Choosing moments to bound the energy of 1,2,4,5-tetramethylenebenzene in the Pariser–Parr–Pople model

The molecule is C₁₀H₁₀, with the SMILES [CH2]C1=CC(=C)C(=C)C=C1[CH2]. Its 10 carbons, numbered in that order, have one π orbital each, and the 10 bonds are 1–2–3–4–5, 6–7, 8–9–10, 2–9, 4–6 and 6–8. The Hamiltonian is H = −t Σ hᵢⱼ + U Σ nᵢ↑nᵢ↓ + Σ Vᵢⱼ(nᵢ − 1)(nⱼ − 1), where hᵢⱼ = Σσ (c†ᵢσ cⱼσ + h.c.) hops along a bond. Here t = 2.4 eV and U = 11.26 eV. The geometry is idealized as flat, with bonds of 1.4 Å, regular rings and radial bonds from the rings. The last sum has each pair of atoms once. At r Å apart, Vᵢⱼ is Ohno's form U/√(1 + (Ur/14.4)²) rounded to 0.01 eV, which at the shortest distances gives 7.59 eV at 1.40 Å, 5.25 eV at 2.425 Å and 4.68 eV at 2.80 Å.

E₀ is the lowest energy of this finite lattice model with 10 π electrons. Which of 11 families of constraints raise a lower bound on it most cheaply?

Bounds are rounded outwards (lower ones down, upper ones up), and in the table of candidates, shares between 1.5% and 2% are rounded down. Unless stated otherwise, gaps and percentages come from the printed numbers.

The Hückel levels are ±5.527, ±3.883, ±3.127, ±1.483 and 0 (twice) eV, so 10 free electrons leave an open shell, with two in the two orbitals at 0 eV, at a total of −28.04 eV. With the interaction, the best determinant found, which breaks spin symmetry with |n↑ − n↓| up to 0.64, gives E₀ ≤ −18.933 eV, and a Lanczos vector of spin 0 over 63,504 determinants gives E₀ ≤ −20.018 eV. Their difference, 1.085 eV, serves as the correlation energy.

A ground state makes the matrix ⟨A†B⟩ positive semidefinite for A, B in any list of operators, and has ⟨A†(Σnᵢ − 10)⟩ = 0, so the least ⟨H⟩ under these conditions is a lower bound. The first list has 1, cᵢσ, nᵢ, nᵢ↑nᵢ↓, cᵢ↑cᵢ↓, the spins Sᵢ and their adjoints. Averaging over spin rotations, particle–hole conjugation and the four permutations of the atoms that preserve H leaves 72 unknown moments, and the bound is −28.040 eV, which up to rounding is no better than dropping the interaction. No state has the optimal moments found. They make atom 2 empty, single and double with probabilities p₀ = 0.000, p₁ = 1.000 and p₂ = 0.000, for which Cauchy–Schwarz limits √(⟨h₁₂⟩² + ⟨h₂₃⟩² + ⟨h₂₉⟩²) to √(8p₁)(√p₀ + √p₂) = 0.00, yet they have √(1.449² + 1.109² + 0.725²) = 1.96.

At atom 2 the equations of motion are
  [c₂↑, H] = −2.4c₁↑ − 2.4c₃↑ − 2.4c₉↑ + 11.26n₂↓c₂↑ + φc₂↑,
  [n₂↓c₂↑, H] = 11.26n₂↓c₂↑ + φn₂↓c₂↑ − 2.4(n₂↓c₁↑ − S⁻₂c₁↓ + c†₁↓c₂↑c₂↓) − 2.4(n₂↓c₃↑ − S⁻₂c₃↓ + c†₃↓c₂↑c₂↓) − 2.4(n₂↓c₉↑ − S⁻₂c₉↓ + c†₉↓c₂↑c₂↓),
where φ = 7.59(n₁ − 1) + 7.59(n₃ − 1) + 7.59(n₉ − 1) + 5.25(n₄ − 1) + … is the potential of the other atoms.
They suggest some of these 11 candidates, each taken together with adjoints, spin-rotated images and i ↔ j:
- Hubbard operators: nᵢ↓cᵢ↑ on the 10 atoms
- bond hops: c†ᵢσ cⱼσ′ on the 10 bonds
- spin-dressed electrons: Sᶻᵢcⱼ↑ + S⁻ᵢcⱼ↓ on the 10 bonds
- charge-dressed electrons: nᵢcⱼ↑ on the 10 bonds
- pair-dressed holes: c†ⱼ↓cᵢ↑cᵢ↓ on the 10 bonds
- electron triples: cᵢ↑cᵢ↓cⱼ↑ on the 10 bonds
- exchange operators: Sᵢ·Sⱼ on the 10 bonds
- distant charge dressings: nᵢcₖ↑ on the 14 pairs i, k two bonds apart
- distant pair dressings: c†ₖ↓cᵢ↑cᵢ↓ on the 14 pairs i, k two bonds apart
- three-site operators: the spin-½ parts of c†cc, one factor per atom, on the 14 connected triples
- two-site density matrices: ρ ⪰ 0 on the 10 bonds

Each round tries every candidate left. The table gives the share of the remaining gap that it closes, and in brackets the moments that it adds. Of those that close at least 2% and a third of the round's largest share, the best per added moment is kept. A row ends when its family is kept. We stop after six rounds. Figures for sets whose bounds aren't printed use unrounded values.

candidate | round 1 | round 2 | round 3 | round 4 | round 5 | round 6
Hubbard operators | 50% (19)
bond hops | 73% (76) | 53% (76)
spin-dressed electrons | 0% (47) | 19% (64) | 28% (60)
charge-dressed electrons | 40% (47) | 44% (64) | 18% (60) | 33% (91) | 23% (91)
pair-dressed holes | 26% (41) | 3% (61) | 7% (53) | 37% (91) | 21% (91) | 15% (122)
electron triples | 0% (34) | 6% (31) | 4% (27) | 7% (27) | 1% (27) | 0% (27)
exchange operators | 0% (35) | 0% (35) | 2% (58) | 5% (51) | 0.1% (51) | 0% (51)
distant charge dressings | 0% (78) | 32% (106) | 14% (106) | 15% (161) | 9% (161) | 9% (178)
distant pair dressings | 0% (86) | 16% (114) | 5% (114) | 1% (169) | 1% (169) | 1.8% (209)
three-site operators | 0% (422) | 2% (492) | 45% (433) | 52% (582) | 44% (582) | 46% (688)
two-site density matrices | 23% (3) | 6% (0) | 4% (0) | 22% (0)

round | added | moments | largest block | seconds for the kept set | E₀ ≥ | gap/correlation energy
1 | Hubbard operators | 91 | 6 | 0.02 | −24.062 | 373%
2 | bond hops | 167 | 7 | 0.04 | −21.936 | 177%
3 | spin-dressed electrons | 227 | 11 | 0.06 | −21.393 | 127%
4 | two-site density matrices | 227 | 11 | 0.07 | −21.090 | 99%
5 | charge-dressed electrons | 318 | 16 | 0.1 | −20.843 | 76%
6 | three-site operators | 1006 | 37 | 0.8 | −20.467 | 41%

The distant charge dressings work together with the Hubbard operators: they raise the bound by under 0.001 eV in round 1, but by 1.293 eV in round 2. Once the bond hops are in, the gain from charge-dressed electrons falls from 1.768 eV to 0.336 eV. Leaving one family out of the final set multiplies its gap by 1.39 (Hubbard operators), 2.4 (bond hops), 1.69 (spin-dressed electrons), 1.07 (two-site density matrices), 1.34 (charge-dressed electrons) and 1.84 (three-site operators).

Here are some uncertified moments of the optima found, beside the symmetry-averaged trial state's. Some spin correlations are left out.

moment | round 1 | round 2 | round 6 | trial state
⟨n₁↑n₁↓⟩ | 0.092 | 0.109 | 0.120 | 0.123
⟨n₂↑n₂↓⟩ | 0.231 | 0.200 | 0.201 | 0.201
⟨n₃↑n₃↓⟩ | 0.153 | 0.147 | 0.159 | 0.156
⟨h₁₂⟩ | 1.325 | 1.348 | 1.315 | 1.357
⟨h₂₃⟩ | 1.116 | 1.096 | 1.074 | 1.037
⟨h₂₉⟩ | 0.812 | 0.815 | 0.754 | 0.703
⟨S₁·S₂⟩ | – | – | −0.282 | −0.298
⟨S₂·S₃⟩ | – | – | −0.185 | −0.179
⟨S₂·S₉⟩ | – | – | −0.088 | −0.079

With the multipliers checked in interval arithmetic, the families kept give −20.467 ≤ E₀ ≤ −20.018 eV. For the plain Hubbard model on the same graph, in units of t, here is the bracket with the first list and Hubbard operators, and the share of it that one more family closes.

model | Hubbard, U = 1t | Hubbard, U = 2t | Hubbard, U = 4t
E₀ ≤ | −9.571 | −7.866 | −5.468
E₀ ≥ | −9.894 | −8.481 | −6.462
bond hops | 0% | 0% | 1%
spin-dressed electrons | 58% | 59% | 58%
charge-dressed electrons | 12% | 14% | 18%
pair-dressed holes | 10% | 8% | 6%
electron triples | 0% | 0% | 0%
exchange operators | 0% | 0% | 0%
distant charge dressings | 15% | 9% | 4%
distant pair dressings | 13% | 7% | 2%
three-site operators | 10% | 12% | 13%
two-site density matrices | 0% | 0% | 0%